A local energy with a node for a quadratic-plus-quartic potential in four dimensions

(a) A particle in four dimensions has H = −∇² + V with V = r⁴/4 + r² (ħ²/2m = 1). E₀ < E₁ < … are its levels among radial states. Bound the excited level E₁.
(b) As in (a), with V = r⁴ + r².
(c) As in (a), with V = 9r⁴ + r².

Bounds are rounded outwards (lower ones down, upper ones up). Gaps and percentages come from the rounded numbers as printed.

(a) Here ∇²ψ = ψ″ + 3ψ′/r, with weight r³.

Let ξ = P exp(−∫W dr) have one node. States that vanish at ξ's node form a subspace of codimension one, on which Barta's argument works on each side, so E₁ ≥ inf U with U = Hξ/ξ = V + div W − W² + (2WP′ − ∇²P)/P and div W = W′ + 3W/r. W is chosen to cancel the pole, and primes mean d/dr.

Take P = r² − 4/3 and W = 3r/2. Then
  2WP′ − ∇²P = 6r² − 8 = 6(r² − 4/3)
  V + div W − W² = r⁴/4 − 5r²/4 + 6
  U = r⁴/4 − 5r²/4 + 12
  U − 167/16 = r⁴/4 − 5r²/4 + 25/16 = (1/4)(r² − 5/2)² ≥ 0
so E₁ ≥ 167/16 > 10.43.

Upper bound. The eigenvalues of H on any two-dimensional subspace, its Ritz values, lie above E₀ and E₁ in turn. Take φ = e^(−5r²/6) and the orthogonal χ = (r² − 6/5)φ. Matrix elements are taken as (g, Hh) = ∫(g′h′ + Vgh). Averaging over the normalized φ², ⟨rⁿ⁺²⟩/⟨rⁿ⟩ = 3(n + 4)/10, so ⟨r²⟩ = 6/5, ⟨r⁴⟩ = 54/25, ⟨r⁶⟩ = 648/125 and ⟨r⁸⟩ = 1944/125. Then
  (φ, Hφ) = ⟨r⁴/4 + 34r²/9⟩ = 27/50 + 68/15 = 761/150
  (φ, Hχ) = ⟨r⁶/4 + 313r⁴/90 − 118r²/15⟩ = 162/125 + 939/125 − 236/25 = −79/125
  (χ, Hχ) = ⟨r⁸/4 + 143r⁶/45 − 1153r⁴/75 + 436r²/25⟩ = 486/125 + 10296/625 − 20754/625 + 2616/125 = 5052/625
  ‖χ‖² = ⟨r⁴ − 12r²/5 + 36/25⟩ = 54/25 − 72/25 + 36/25 = 18/25
The Ritz values solve (E − 761/150)(E − 842/75) = 6241/11250, so E₀ ≤ 163/20 − √((923/300)² + 6241/11250) < 4.99 and E₁ ≤ 163/20 + √((923/300)² + 6241/11250) < 11.32.

So 10.43 ≤ E₁ ≤ 11.32, a gap of 14% of the spacing E₁ − E₀ (6.27). Numerically (uncertified) E₁ ≈ 11.247. On the same scale the lower bound misses it by 13%, and the upper by 1.2%.

(b) Take P = r² − 1 and W = 2r. Then
  2WP′ − ∇²P = 8r² − 8 = 8(r² − 1)
  V + div W − W² = r⁴ − 3r² + 8
  U = r⁴ − 3r² + 16
  U − 55/4 = r⁴ − 3r² + 9/4 = (r² − 3/2)² ≥ 0
so E₁ ≥ 55/4 = 13.75.

Upper bound. Take φ = r^(1/4) e^(−5r²/4) and the orthogonal χ = (r² − 9/10)φ. Averaging over the normalized φ², ⟨rⁿ⁺²⟩/⟨rⁿ⟩ = (2n + 9)/10, so ⟨1/r²⟩ = 2, ⟨r²⟩ = 9/10, ⟨r⁴⟩ = 117/100, ⟨r⁶⟩ = 1989/1000 and ⟨r⁸⟩ = 41769/10000. Then
  (φ, Hφ) = ⟨r⁴ + 29r²/4 − 5/4 + 1/(16r²)⟩ = 117/100 + 261/40 − 5/4 + 1/8 = 657/100
  (φ, Hχ) = ⟨r⁶ + 127r⁴/20 − 511r²/40 + 27/16 − 9/(160r²)⟩ = 1989/1000 + 14859/2000 − 4599/400 + 27/16 − 9/80 = −63/125
  (χ, Hχ) = ⟨r⁸ + 109r⁶/20 − 2349r⁴/100 + 4437r²/200 − 81/40 + 81/(1600r²)⟩ = 41769/10000 + 216801/20000 − 274833/10000 + 39933/2000 − 81/40 + 81/800 = 13941/2500
  ‖χ‖² = ⟨r⁴ − 9r²/5 + 81/100⟩ = 117/100 − 81/50 + 81/100 = 9/25
The Ritz values solve (E − 657/100)(E − 1549/100) = 441/625, so E₀ ≤ 1103/100 − √((223/50)² + 441/625) < 6.50 and E₁ ≤ 1103/100 + √((223/50)² + 441/625) < 15.57.

So 13.75 ≤ E₁ ≤ 15.57, a gap of 20% of the spacing E₁ − E₀ (9.02). Numerically (uncertified) E₁ ≈ 15.483. On the same scale the lower bound misses it by 19%, and the upper by 0.96%.

(c) Take P = r² − 1/2 and W = 4r. Then
  2WP′ − ∇²P = 16r² − 8 = 16(r² − 1/2)
  V + div W − W² = 9r⁴ − 15r² + 16
  U = 9r⁴ − 15r² + 32
  U − 103/4 = 9r⁴ − 15r² + 25/4 = 9(r² − 5/6)² ≥ 0
so E₁ ≥ 103/4 = 25.75.

Upper bound. Take φ = r^(1/4) e^(−5r²/2) and the orthogonal χ = (r² − 9/20)φ. Averaging over the normalized φ², ⟨rⁿ⁺²⟩/⟨rⁿ⟩ = (2n + 9)/20, so ⟨1/r²⟩ = 4, ⟨r²⟩ = 9/20, ⟨r⁴⟩ = 117/400, ⟨r⁶⟩ = 1989/8000 and ⟨r⁸⟩ = 41769/160000. Then
  (φ, Hφ) = ⟨9r⁴ + 26r² − 5/2 + 1/(16r²)⟩ = 1053/400 + 117/10 − 5/2 + 1/4 = 4833/400
  (φ, Hχ) = ⟨9r⁶ + 439r⁴/20 − 121r²/5 + 27/16 − 9/(320r²)⟩ = 17901/8000 + 51363/8000 − 1089/100 + 27/16 − 9/80 = −657/1000
  (χ, Hχ) = ⟨9r⁸ + 179r⁶/10 − 17631r⁴/400 + 8631r²/400 − 81/80 + 81/(6400r²)⟩ = 375921/160000 + 356031/80000 − 2062827/160000 + 77679/8000 − 81/80 + 81/1600 = 106209/40000
  ‖χ‖² = ⟨r⁴ − 9r²/10 + 81/400⟩ = 117/400 − 81/200 + 81/400 = 9/100
The Ritz values solve (E − 4833/400)(E − 11801/400) = 47961/10000, so E₀ ≤ 8317/400 − √((871/100)² + 47961/10000) < 11.82 and E₁ ≤ 8317/400 + √((871/100)² + 47961/10000) < 29.78.

So 25.75 ≤ E₁ ≤ 29.78, a gap of 23% of the spacing E₁ − E₀ (17.8). Numerically (uncertified) E₁ ≈ 29.550. On the same scale the lower bound misses it by 21%, and the upper by 1.3%.